Four spin-½ fermions in a harmonic trap with a barrier, in one dimension

Four spin-½ fermions (ħ = m = 1) move in the continuum on the whole line, in the potential v(x) = 0.5x² + 2 exp(−(x − 1)²). They have the Gaussian repulsion w(r) = exp(−4r²). E is the lowest singlet, and E′ the lowest triplet.

Bounds, including those on orbital energies and Onsager's cost, are rounded outwards (lower ones down, upper ones up). Gaps come from the printed numbers.

Cutting the line at ±6 with Neumann conditions can only lower E, and v ≥ 18.000 outside. With one, two, three or four particles out there, their repulsion dropped and the rest bounded as below, the energy is at least 5.009 + 18.000 = 23.009, 2.444 + 2 × 18.000 = 38.444, 1.048 + 3 × 18.000 = 55.048 or 4 × 18.000 = 72.000. So a lower bound for |x| < 6 holds on the whole line, up to 23.009.

Inside the cuts, orbitals 1 to 5 have energies of at least 1.048, 2.347, 3.236, 3.996, 4.944. Dropping w gives E ≥ 2 × 1.048 + 2 × 2.347 = 6.790.

Onsager: w is positive definite, so the four particles with countercharges 0.6, 1, 0.9 and 0.6 at −1.75, −1, 0 and 0.75 have energy ≥ 0, self-terms included. In place of their repulsion, v gains 0.6w(|x + 1.75|) + w(|x + 1|) + 0.9w(|x|) + 0.6w(|x − 0.75|), at a cost of ½(4 + 0.6² + 1² + 0.9² + 0.6²)w(0) + 1.14w(0.75) + 0.9w(1) + 1.14w(1.75) + 0.36w(2.5) ≤ 3.402. The new levels inside the cuts give E ≥ 2 × 1.908 + 2 × 3.003 − 3.402 = 6.420, worse than dropping w.

A preliminary trial state gives E ≤ 7.81. Bazley's inequality w ≥ P[P(w + c)⁻¹P]⁻¹P − c holds for any projection P and shift c > 0. If P keeps the orbital products with energy under the cutoff 7.81 + 6c, all others stay at or above 7.81, and a finite matrix gives the bound. Projected singly, the pairs in the orbitals (1,1,2,2), even or odd under exchange, would trade means for harmonic means:
pair | number | ⟨w⟩ | 1/⟨1/(w + 0.1)⟩ − 0.1
(1,1) even | 1 | 0.379 | 0.125
(1,2) odd | 3 | 0.193 − 0.144 ≈ 0.049 | 0.017
(1,2) even | 1 | 0.193 + 0.144 ≈ 0.337 | 0.100
(2,2) even | 1 | 0.233 | 0.049
First order is about 6.790 + 0.379 + 3 × 0.049 + 0.337 + 0.233 ≈ 7.886. The cutoff 8.41 keeps two singlets and gives 7.146. The best trial state's main configurations in the first eight orbitals have these uncertified weights.
orbitals | energy | in that matrix's lowest state | in the best trial state
(1,1,2,2) | 2 × 1.048 + 2 × 2.347 = 6.790 | 0.9969 | 0.9490
(1,1,2,3) | 2 × 1.048 + 2.347 + 3.236 = 7.679 | 0.0031 | 0.0221
(1,1,2,4) | 2 × 1.048 + 2.347 + 3.996 = 8.439 | left out | 0.0143
(1,2,2,3) | 1.048 + 2 × 2.347 + 3.236 = 8.978 | left out | 0.0041
(1,1,3,3) | 2 × 1.048 + 2 × 3.236 = 8.568 | left out | 0.0034
(1,1,2,5) | 2 × 1.048 + 2.347 + 4.944 = 9.387 | left out | 0.0028
(1,2,2,4) | 1.048 + 2 × 2.347 + 3.996 = 9.738 | left out | 0.0009
all others | – | under 0.0005 | 0.0034

Rayleigh–Ritz with walls at ±6 gives upper bounds, and gaps are relative to w's effect, 1.01.
c | cutoff | Neumann states | lower | upper | gap | time
0.1 | 8.41 | 2 | 7.14 | 7.88 | 73% | 70 ms
0.2 | 9.01 | 5 | 7.32 | 7.84 | 51% | 60 ms
0.5 | 10.81 | 15 | 7.57 | 7.82 | 25% | 80 ms
1 | 13.81 | 55 | 7.71 | 7.82 | 11% | 0.098 s
2 | 19.81 | 336 | 7.778 | 7.803 | 2.5% | 0.30 s
3 | 25.81 | 1139 | 7.7929 | 7.8008 | 0.78% | 2.0 s
So 7.7929 ≤ E ≤ 7.8008. The trial state has ⟨Σw⟩ ≈ 0.919 and largest natural occupations 1.997, 1.986, 0.012, 0.003.

The same method encloses the other states.
state | bound without w (inside the cuts) | main orbitals and weight | lower | upper | minus E
lowest triplet | 7.679 | (1,1,2,3), 98% | 8.3907 | 8.3970 | [0.5899, 0.6041]
lowest quintet | 10.627 | (1,2,3,4), over 99% | 10.8256 | 10.8301 | [3.0248, 3.0372]
The ratio of the quintet's excitation energy to the triplet's lies in [5.00, 5.15].

Other repulsions give:
w | E | E′ − E
0.1 exp(−4r²) | [6.90132, 6.90173] | [0.85591, 0.85662]
0.25 exp(−4r²) | [7.0593, 7.0617] | [0.8065, 0.8108]
0.5 exp(−4r²) | [7.3116, 7.3196] | [0.7264, 0.7404]
1.5 exp(−4r²) | [8.199, 8.242] | [0.445, 0.524]